Temple's bound with a proved gap for a 16-site piece of the square lattice in the Hubbard model

The sites, with one orbital each, lie on a square grid:

 1   2   3   4
     5   6   7   8   9
    10  11  12  13  14
                15  16

The 22 nearest-neighbour bonds are 1–2–3–4, 5–6–7–8–9, 10–11–12–13–14, 15–16, 2–5, 3–6, 4–7, 5–10, 6–11, 7–12, 8–13, 9–14, 13–15 and 14–16. The Hamiltonian is H = −Σ tᵢⱼhᵢⱼ + U Σ nᵢ↑nᵢ↓, where hᵢⱼ = Σσ (c†ᵢσ cⱼσ + h.c.) hops along a bond. The hopping tᵢⱼ is −0.2 on the diagonals 1–5, 2–6, 3–5, 3–7, 4–6, 4–8, 5–11, 6–10, 6–12, 7–11, 7–13, 8–12, 8–14, 9–13, 12–15, 13–16 and 14–15, and 1 on the other bonds, with U = 3.

With four electrons and total spin 0, this finite lattice model has 5,440 multiplets, with energies E₀ ≤ E₁ ≤ …. We bound E₀ from both sides, using only products of the Hamiltonian with vectors.

Bounds are rounded outwards: lower ones (including Temple's ρ) down, and upper ones (the mean energies) up. Differences and percentages come from the printed numbers.

Temple's inequality says that a state with mean energy m and variance σ² gives E₀ ≥ m − σ²/(ρ − m), provided that m < ρ ≤ E₁. It follows from ⟨(H − E₀)(H − ρ)⟩ ≥ 0. A Ritz value for E₁ is an upper bound, so it can't serve as ρ. But the repulsion is positive, so no level Eⱼ falls as U grows, and at U = 0 all are known. The one-electron levels are −2.5770, −2.1924, −1.5990, −1.4909, −1.0635, −0.9289, −0.6577, −0.3224, −0.2005, −0.0574, 0.6617, 0.9436, 1.5009, 1.6777, 2.7775 and 3.5283. Listing their occupations from the lowest up, the free singlets begin:

level | occupations | energy
E₀ | 22 | −9.5388
E₁ | 211 | −8.9454
E₂ | 2101 | −8.8373
E₃ | 121 | −8.5608
E₄ | 1201 | −8.4527
E₅ | 21001 | −8.4099

The free E₁ gives ρ = −8.946, but at U = 3 the best trial state has m = −8.964624, which leaves little room. So start from E₃ ≥ −8.561 and raise U in steps, with the start and the steps planned from the numerical low spectrum up to the final U. Eⱼ ≥ x means that at most j levels lie below x, so finding i of them in a window under x leaves at most j − i below the window, there and at all larger U. Residuals verify each value to 10⁻⁴ (0.07 s in all, without the planning).

U | known | eigenvalues found below that | conclusion
1.15 | E₃ ≥ −8.561 | −8.5720 | E₂ ≥ −8.573
1.5 | E₂ ≥ −8.573 | −8.5802 | E₁ ≥ −8.581

So ρ = −8.581 is valid at U = 3, whereas such a chain from E₂ is estimated to end near −8.85. The trial states are Lanczos vectors grown from the free ground singlet, which has Σ⟨nᵢ↑nᵢ↓⟩ = 0.0002 + 0.0124 + 0.0216 + 0.0035 + 0.0191 + 0.0546 + 0.0260 + 0.0234 + 0.0085 + 0.0033 + 0.0111 + 0.0144 + 0.0737 + 0.0320 + 0.0070 + 0.0055 = 0.3163, and so m ≈ −9.5388 + 3×0.3163. The tridiagonal matrix begins with −8.59, −0.92, 0.05, 5.28, 2.90 on its diagonal and 1.52, 3.40, 5.00, 6.58 beside it. Lehmann's bound is Temple's for the vector of the same Krylov space that makes it highest. Widths are shares of the 0.375 that m gains in all.

Lanczos steps | m ≥ E₀ | σ² | ρ − m | Temple | width | Lehmann | width
0 | −8.589999 | 2.324 | 0.008999 | −266.9 | 68883% | −266.9 | 68883%
1 | −8.8818 | 0.408 | 0.3008 | −10.24 | 362% | −10.07 | 317%
2 | −8.935 | 0.173 | 0.354 | −9.43 | 132% | −9.27 | 89%
3 | −8.950 | 0.0615 | 0.369 | −9.12 | 45% | −9.06 | 29%
4 | −8.958 | 0.0288 | 0.377 | −9.035 | 21% | −9.002 | 12%
6 | −8.96335 | 0.00523 | 0.38235 | −8.978 | 3.9% | −8.9707 | 2.0%
8 | −8.9643 | 0.00119 | 0.3833 | −8.9675 | 0.85% | −8.9659 | 0.43%
10 | −8.964558 | 0.000247 | 0.383558 | −8.96521 | 0.17% | −8.96488 | 0.086%
12 | −8.964608 | 0.000056 | 0.383608 | −8.96476 | 0.041% | −8.964678 | 0.019%
15 | −8.964624 | 0.0000156 | 0.383624 | −8.964665 | 0.011% | −8.964636 | 0.0032%

Taking E₀ ≈ −8.964624, after two steps the upper bound is off by 0.030 and Temple's by 0.47. The inequality allows the admixed states to sit at ρ, 0.384 above E₀, while their typical excitation energy σ²/(m − E₀) is 0.173/0.030 ≈ 5.8. The numerical E₁ ≈ −8.382 in place of ρ would narrow Temple's last bracket by a factor of 1.52. Temple's last bound is −8.964665, and Lehmann's best gives −8.964636 ≤ E₀ ≤ −8.964624. This singlet is nondegenerate, with the next at least 0.383624 higher.